Lower bounds from smaller clusters, for d K⁺ K⁻ K⁻

Four point charges move in continuous three-dimensional space, with H = Σ pᵢ²/2mᵢ + Σᵢ<ⱼ qᵢqⱼ/rᵢⱼ and ħ = 1. Particles 1 to 4 are d, K⁺, K⁻, K⁻, with charges +1, +1, −1, −1 and masses 17.75, 4.672, 4.672, 4.672 in muon masses, so that energies are in muonic hartree. Only Coulomb forces act, and nothing decays. E is the bottom of the spectrum, at zero total momentum, with identical particles symmetric in space. Labels such as 13 name groups of particles. Bound E by splitting H.

Bounds are rounded outwards (lower ones down, upper ones up), with the hydrogen molecules' inverse masses rounded down. Gaps, and percentages of them, come from the printed numbers.

If H is split into pieces, E is at least the sum of their ground energies. An attraction −g/r with kinetic energy νk²/2, where the momentum k is conjugate to the separation, has the ground energy −g²/(2ν). An isolated pair has ν = 1/mᵢ + 1/mⱼ:
attracting pairs | g | ν | energy alone
13, 14 | 1 | 1/17.75 + 1/4.672 | −1.849
23, 24 | 1 | 1/4.672 + 1/4.672 | −1.168

Drop the repulsions (12, 34) and divide each particle's kinetic energy equally among its attractions. Rounded down, the pairs get ν₁₃ = ν₁₄ = 0.1351; ν₂₃ = ν₂₄ = 0.2140, so E ≥ −½[2 × 1/0.1351 + 2 × 1/0.2140] ≥ −12.075. Better, particle 1 gives 0.5 to 13 and 0.5 to 14; 2 gives 0.5 to 23 and 0.5 to 24; 3 gives 0.68 to 13 and 0.32 to 23; 4 gives 0.68 to 14 and 0.32 to 24. Then ν₁₃ = ν₁₄ = 0.1737; ν₂₃ = ν₂₄ = 0.1755, and E ≥ −½[2 × 1/0.1737 + 2 × 1/0.1755] ≥ −11.456.

At zero total momentum p₁ can be eliminated, and any combination Σcₙpₙ with cⱼ − cᵢ = 1 (and c₁ = 0) is conjugate to the separation of i and j. A semidefinite program picks
k₁₃ = 0.39p₂ + p₃ + 0.19p₄, ν₁₃ = 0.216
k₁₄ = 0.39p₂ + 0.19p₃ + p₄, ν₁₄ = 0.216
k₂₃ = −0.61p₂ + 0.39p₃ − 0.12p₄, ν₂₃ = 0.272
k₂₄ = −0.61p₂ − 0.12p₃ + 0.39p₄, ν₂₄ = 0.272
To three decimals, Σνk² is 0.268p₂² + 0.269p₃² + 0.269p₄² + 0.111p₂·p₃ + 0.111p₂·p₄ + 0.113p₃·p₄, and twice the kinetic energy is 0.27p₂² + 0.27p₃² + 0.27p₄² + 0.113p₂·p₃ + 0.113p₂·p₄ + 0.113p₃·p₄. Unrounded, the latter minus the former is positive semidefinite. So E ≥ −½[2 × 1/0.216 + 2 × 1/0.272] ≥ −8.307.

A triple can also keep part of a repulsion. Each takes a positive part of the kinetic form, which fixes its three ν (rounded here, with their shares of the isolated values; the rest of each is spent in triples that lack that pair). Its energy is at least inf (hφ)/φ for its Hamiltonian h and any φ > 0 (Barta). Here log φ is a polynomial of 255 terms in compactified distances, and Bernstein expansions verify the infimum. With optimized shares:
134: potential −0.6/r₁₃ − 0.6/r₁₄ + 0.66/r₃₄, with ν₁₃ = 0.1387 (51%), ν₁₄ = 0.1387 (51%), ν₃₄ = 0.0801 (19%). Its pair 13 alone would have −1.298, and the triple is above −1.3128.
234: potential −0.36/r₂₃ − 0.36/r₂₄ + 0.34/r₃₄, with ν₂₃ = 0.1506 (35%), ν₂₄ = 0.1506 (35%), ν₃₄ = 0.0085 (2.0%). Its pair 23 alone would have −0.4303, and the triple is above −0.5138.
123 (and likewise 124): potential −0.4/r₁₃ − 0.64/r₂₃ + 0.5/r₁₂, with ν₁₃ = 0.1245 (46%), ν₂₃ = 0.2401 (56%), ν₁₂ = 0.0313 (12%). Its pair 23 alone would have −0.8530, and the triple is above −0.8652.
So E ≥ −1.3128 − 0.5138 − 2 × 0.8652 ≥ −3.557.

Alternatively, keep all six forces. At each distance R of its nuclei, a hydrogen molecule's electrons lie above the clamped curve W(R), which includes 1/R and is bounded below separately. Let −ε(s) be the resulting lower bound on the nuclear motion sk²/2 + W, so that ε(0) = 1.1746. Let 3 and 4 play the molecule's electrons, with an inverse mass of at least a = 0.214, and keep only the relative motion of 1 and 2, whose inverse masses, rounded down, add up to ν = 0.27033. Scaling gives s = ν/a ≥ 1.2, and E ≥ −ε/a = −1.0118/0.214 ≥ −4.729. Better, give a share θ of the whole potential to this molecule, with a = 0.2128, and the rest to a second, of opposite charges, in which 1 and 2 play the electrons, with inverse mass b = 0.05633. What is left lets the nuclei vibrate with s = (0.27033 − 2b)/a ≥ 0.74 and (0.428 − 2a)/b ≥ 0.042. So E ≥ −1.0118θ²/a − 1.1168(1 − θ)²/b, whose maximum, near θ = 0.807, is at least −3.835. The value ε = 1.0118 isn't set by the well, but is all that is proved about W beyond R = 170.

From above, 200 correlated Gaussians give E ≤ −3.131, in ball arithmetic. Relative to that energy:
pieces | E ≥ | gap | seconds
pairs, equal shares | −12.075 | 286% | –
pairs, tuned shares | −11.456 | 266% | –
pairs, mixed momenta | −8.307 | 165% | 0.04
triples | −3.557 | 14% | 94
one hydrogen molecule | −4.729 | 51% | –
two hydrogen molecules | −3.835 | 22% | –
Thus −3.557 ≤ E ≤ −3.131, from the row for triples. Triples close 92% of the gap that pairs leave.

The rest is uncertified. The triples' own trial energies add up to −3.530, so up to about 6.3% of their gap comes from bounding them, and the rest from the splitting. With the repulsions dropped, the best triples would give about −8.01. In the Gaussian state the repulsion is 1.36 (12) and 1.38 (34), or 53% of the pairs' gap of 5.176. Each triple's mean in that state exceeds its bound. The last column is the loss, relative to |E|, of the best splitting without that triple and its copies.
triple | mean | excess, over all copies | loss without it
134 | −1.1916 | 0.1212 | 25%
234 | −0.4083 | 0.1055 | 14%
123 (×2) | −0.7660 | 0.1984 | 63%

The relaxations' optimal ⟨1/r⟩, beside the Gaussian state's:
pairs | coupling | pairs' optimum | triples' optimum | Gaussians
12 | +1 | dropped | 1.3 | 1.36
13, 14 | −1 | 4.63 | 2.8 | 2.66
23, 24 | −1 | 3.68 | 2.0 | 1.84
34 | +1 | dropped | 1.1 | 1.38